Lehmann's bounds on two ¹A₁ levels of LiH₄⁵⁺ (centred tetrahedron, R = 1 bohr)

Two electrons move in the continuum around fixed nuclei: H(1), H(2), H(3) and H(4) form a regular tetrahedron, at a distance R from Li at its centre, where R = 1. In atomic units Ĥ = h₁ + h₂ + 1/r₁₂, with h = −∇²/2 − 3/r_Li − 1/r_H(1) − 1/r_H(2) − 1/r_H(3) − 1/r_H(4). Energies omit the nuclear repulsion, 4·3/1 + 6·1/1.633 ≈ 15.674. The point group is Td, with Li at (0, 0, 0) and H(1) at (0.58, 0.58, 0.58) and the others placed by symmetry. In the sector ¹A₁ (totally symmetric), the levels are E₀ ≤ E₁ ≤ …, with each multiplet counted once. Enclose the lowest few together.

Energy bounds are rounded outwards (lower ones and ρ down, upper ones up), and certified gaps are rounded up. The height above E₀ and its percentage come from the printed bounds.

The states of h below −1.85 are counted by the eigenvalues above 1 of its Birman–Schwinger kernel. Expanding that in 1425 Sturmians, with a bound on the rest, shows that eigenvalue number 15 is at most 0.925, so there are only 14: 3×a₁ + 3×t₂ + e. Gaussian orbitals |i⟩ approximate those, and 3×a₁ + 3×t₂ + e more, marked °, allow for correlation. Bounds on their residuals prove h ≥ Σ eᵢ|i⟩⟨i| − 1.85(1 − P), where P projects on all 28. These are the main ones used below, with their radius about the centre of charge, their mean inverse distance from each kind of centre (which shows where they sit) and their e:

orbital | √⟨r²⟩ | ⟨1/r_Li⟩ | ⟨1/r_H(1)⟩ | e
1a₁ | 0.558 | 3.04 | 1.00 | −8.481
1t₂ | 1.16 | 1.09 | 0.93 | −4.415
2a₁ | 1.43 | 1.27 | 0.80 | −3.872
3a₁ | 2.8 | 0.61 | 0.46 | −2.008
4a₁° | 1.7 | 0.81 | 0.76 | −1.259
5a₁° | 2.4 | 0.79 | 0.87 | −0.830

Without repulsion a configuration has its bare energy, the sum of its e. A state with an electron outside P is only known to lie above −8.481 − 1.85 = −10.331, a ceiling on every bound from these orbitals. Bazley's projection restores part of the repulsion: by Cauchy–Schwarz, 1/r₁₂ is at least the operator that is (Q r₁₂ Q)⁻¹ on a set Q of configurations and 0 elsewhere, so that replacement lowers every level.

Alone in Q, a configuration is lifted by 1/⟨r₁₂⟩, which is less than its true ⟨1/r₁₂⟩, while the others stay at their bare energies. The lowest few are:

sector | configuration | bare | ⟨r₁₂⟩ | bare + 1/⟨r₁₂⟩ | ⟨1/r₁₂⟩
¹A₁ | (1a₁)² | −8.481 − 8.481 = −16.962 | 0.7088 | −15.55 | 1.91
¹A₁ | 1a₁ 2a₁ | −8.481 − 3.872 = −12.353 | 1.387 | −11.63 | 1.10
¹A₁ | 1a₁ 3a₁ | −8.481 − 2.008 = −10.489 | 2.639 | −10.11 | 0.547
¹A₁ | 1a₁ 4a₁° | −8.481 − 1.259 = −9.740 | 1.591 | −9.11 | 0.808
¹A₁ | 1a₁ 5a₁° | −8.481 − 0.830 = −9.311 | 2.113 | −8.84 | 0.730
¹A₁ | (1t₂)² | −4.415 − 4.415 = −8.830 | 1.414 | −8.12 | 1.04
¹A₁ | (2a₁)² | −3.872 − 3.872 = −7.744 | 1.863 | −7.21 | 0.697

That projection supplies a ρ ≤ Eₙ. Take the lowest n Ritz functions ψ of K correlated Gaussians, with upper bounds λ and residuals r = (Ĥ − λ)ψ. If their matrix of (Ĥ − x)(Ĥ − ρ) has k negative eigenvalues, then at least k levels lie between x and ρ, so Eₙ₋ₖ > x. That is Lehmann's bound. Even with half its kinetic energy, h is certified to stay above −13.7. So with T the electrons' kinetic energy and any s > 0, Ĥ + c ≥ (T + s)/2 for c = 27.4 + s/2. Dividing the product by Ĥ + c gives a weighted bound, in which (ρ + c)μ takes the place of ‖r‖² when x is near λ, for a certified μ ≥ 2⟨r|(T + s)⁻¹|r⟩. For comparison, "one by one" estimates the gap from applying that to single functions from the top down, each taking as its ρ the better of the result for the level above and Bazley's bound on it.

¹A₁ has 6·7/2 (a₁⊗a₁) + 6·7/2 (t₂⊗t₂) + 2·3/2 (e⊗e) = 45 configurations. With Q made from the lowest orbitals:

orbitals | size of Q | E₀ ≥ | E₁ ≥ | E₂ ≥
1 | 1 | −15.552 | −12.353 | −10.489
4 | 2 | −15.529 | −12.353 | −10.489
5 | 4 | −15.458 | −11.545 | −10.489
8 | 6 | −15.457 | −11.544 | −10.489
14 | 13 | −15.434 | −11.506 | ceiling
20 | 23 | −15.421 | −11.493 | ceiling
28 | 45 | −15.293 | −11.386 | ceiling

Take n = 2, ρ = −10.331, s = 5 and c = 29.9. In brackets is each Ritz value's gap to its weighted lower bound, with both rounded outwards:

K | λ₀ | λ₁ | seconds
2 | −14.491 (13.905) | −10.434 (8.177) | 0.6
4 | −15.011 (2.417) | −11.136 (5.165) | 1.4
8 | −15.148 (0.333) | −11.282 (1.908) | 3.3
16 | −15.179 (0.088) | −11.322 (0.370) | 8.2
32 | −15.1872 (0.0079) | −11.329 (0.052) | 26
64 | −15.18790 (0.00069) | −11.3309 (0.0042) | 89

At K = 64, the certified gaps compare with the estimates from the matrix's diagonal alone:

level | ‖r‖²/(ρ − λ) | unweighted gap | μ(ρ + c)/(ρ − λ) | weighted gap | one by one
E₀ | 2.03/4.85690 ≈ 0.42 | 0.46 | 0.000170·19.569/4.85690 ≈ 0.00068 | 0.00069 | 0.00082
E₁ | 1.56/0.9999 ≈ 1.6 | 1.6 | 0.000213·19.569/0.9999 ≈ 0.0042 | 0.0042 | 0.0042

level | leading configurations (uncertified) | best enclosure | height above E₀
E₀ | (1a₁)² 97% | [−15.18859, −15.18790] | —
E₁ | 1a₁ 2a₁ 93% | [−11.3351, −11.3309] | [3.85280, 3.85769] (±0.063%)